The dipole moment μ_z of SCl⁻ from energy bounds alone

SCl⁻ has a bond of 2.15 Å, with z pointing from S to Cl. Ĥ is the Coulomb Hamiltonian of 10 electrons (24 more are frozen) in 8 orbitals: 9σ² 3π⁴ 4π⁴ of Hartree–Fock (RHF) in aug-cc-pVDZ, and the span of their 3 most occupied MP2 natural virtuals. Its rounded integrals define a finite-basis problem, not the continuum one. Energies are in mEh, with totals counted from E(RHF) = −857.070 Eh. The Fock levels are 9σ −283 (64% on Cl), 3π −275 (88% on Cl), 4π −121 (87% on S), 10σ 382 (69% on S) and 5π 756. Percentages are uncertified weights of orbitals on atoms and, below, of vectors in excitations i → a of the RHF determinant (only the largest are listed).

ψ is the lowest of 326 ¹A₁ states (in C₂v), and A is the dipole moment μ_z, Σqz over all charges q, about the centre of nuclear charge (in D). Operators are projected on these states. Enclose ⟨A⟩ in ψ from the concavity of the lowest energy of Ĥ + λA, using a sharp floor under the second level and these trial states, found anew at each λ in fixed orbitals: configuration interaction truncated by excitation rank. Bounds are rounded outwards. Widths are taken from the printed bounds; other table entries, intermediate steps and diagnostics use unrounded values.

As exceptions, the worked example's bounds on ⟨A⟩, its δ, each λ* and ratios quoted in the text come from the printed numbers. The Ritz bound U is rounded up, and Temple's L down.

Shell by shell, RHF gives 2.209 (frozen electrons) − 2×1.018 (9σ) − 4×3.709 (3π) + 4×4.082 (4π) ≈ 1.66. A's spectrum lies between A₋ = −33.1 and A₊ = 33.9. With ψ as a trial state, the lowest ¹A₁ level of Ĥ + λ(A − 1.7) obeys E₀(λ) ≤ E₀(0) + λ(⟨A⟩ − 1.7). So ⟨A⟩ is enclosed by a Ritz bound U ≥ E₀(0) and Temple's L = E − σ²/(β − E) ≤ E₀(±λ), where E and σ are a trial state's mean energy and spread. β is the second level (at λ = 0, 78% 4π² → 10σ²) rounded down, and is proved by an untimed Cholesky factorization after lifting the lowest state. λ is in mEh per D.

CISDT (127 functions) has U = −42.11. At λ = 10, L = −48.896 − 40.841²/(341 + 48.896) ≈ −53.18, so ⟨A⟩ ≥ 1.7 + (−53.18 + 42.11)/10 ≈ 0.5. At λ = −10, L = −51.179 − 45.447²/(364 + 51.179) ≈ −56.16, so ⟨A⟩ ≤ 1.7 + (−42.11 + 56.16)/10 ≈ 3.2.
λ | E | σ | β | L | ⟨A⟩
−50 | −243.94 | 35.8 | 156 | −247.15 | ≤ 5.9
−20 | −76.10 | 40.1 | 341 | −79.95 | ≤ 3.6
−10 | −51.18 | 45.4 | 364 | −56.16 | ≤ 3.2
−5 | −44.66 | 46.3 | 368 | −49.85 | ≤ 3.3
−2 | −42.66 | 46.1 | 368 | −47.84 | ≤ 4.6
0 | −42.12 | 45.7 | 367 | −47.23 | –
2 | −42.21 | 45.1 | 364 | −47.22 | ≥ −0.9
5 | −43.54 | 43.8 | 358 | −48.32 | ≥ 0.4
10 | −48.90 | 40.8 | 341 | −53.18 | ≥ 0.5
20 | −71.26 | 33.3 | 288 | −74.35 | ≥ 0.0
50 | −227.58 | 41.6 | 43 | −233.97 | ≥ −2.2

Summed over excited states, the uncertified curvature −E₀″(0) is χ = 2×2.69²/446 (75% 9σ → 10σ) + 2×5.33²/700 (70% 4π → 5π) + 2×2.72²/786 (55% 9σ² → 10σ²) + 2×2.73²/811 (75% 3π → 5π) + … ≈ 0.157. If the uncertainty δ = U − L(0) = 5.12 and χ stayed constant, ±λ would give a width of 2δ/λ + χλ, which is least, 2.5, at λ* = √(10.24/0.157) ≈ 8.1. Of the actual 2.7, rounding aside, about 62% comes from curvature, 31% from the errors of L and the rest from the error of U.

For each trial space, trying round λ in a range set by λ*, the excitation gap and A's spread, and with the width in units of 0.156, the distance from RHF's 1.664 to the uncertified true 1.820:
trial | dimension | ms each | δ | λ* | best λ tried | lower | upper | width
RHF | 1 | <0.1 | 160 | 45 | ±20 | −14 | 15 | 190
CISD | 43 | 0.4 | 8.4 | 10 | ±10 | −0.3 | 3.6 | 25
CISDT | 127 | 1 | 5.1 | 8.1 | ±10 | 0.5 | 3.2 | 17
CISDTQ | 249 | 4 | 0.20 | 1.6 | ±2 | 1.55 | 2.08 | 3.4
CISDTQ5 | 308 | 8 | 0.017 | 0.47 | ±0.5 | 1.74 | 1.90 | 1.0

From CISDT to CISDTQ5, δ shrinks 300-fold and the width 17-fold. The RHF value, 1.664, is first excluded by CISDTQ5, and that proves that correlation in this space raises ⟨A⟩ by 0.07 to 0.24 D. ⟨A⟩ is positive, as CISDT is the first to prove. Of the uncertified shift, 0.156, changes of occupation (chiefly 9σ −0.039, 3π −0.009, 4π −0.022, 10σ +0.040 and 5π +0.029) supply 0.012. The other 0.144 is off-diagonal, A_pq times the density matrix, with its largest terms from 9σ–10σ (2×4.54×0.0285 ≈ 0.26), 4π–5π (4×2.71×(−0.0196) ≈ −0.21) and 3π–5π (4×1.20×0.0129 ≈ 0.062).

Varying S–Cl, with new orbitals, CISDTQ5 gives:
S–Cl | RHF value | β − U | δ | λ | lower | upper
1.90 Å | 2.47 | 518 | 0.016 | ±0.5 | 2.39 | 2.54
2.15 Å | 1.66 | 410 | 0.017 | ±0.5 | 1.74 | 1.90
2.50 Å | 0.03 | 304 | 0.020 | ±0.5 | 0.51 | 0.70
2.90 Å | −2.17 | 276 | 0.030 | ±0.5 | −1.44 | −1.19

So ⟨A⟩ falls at each step from 1.90 Å to 2.90 Å, and it has opposite signs at 2.50 Å and 2.90 Å.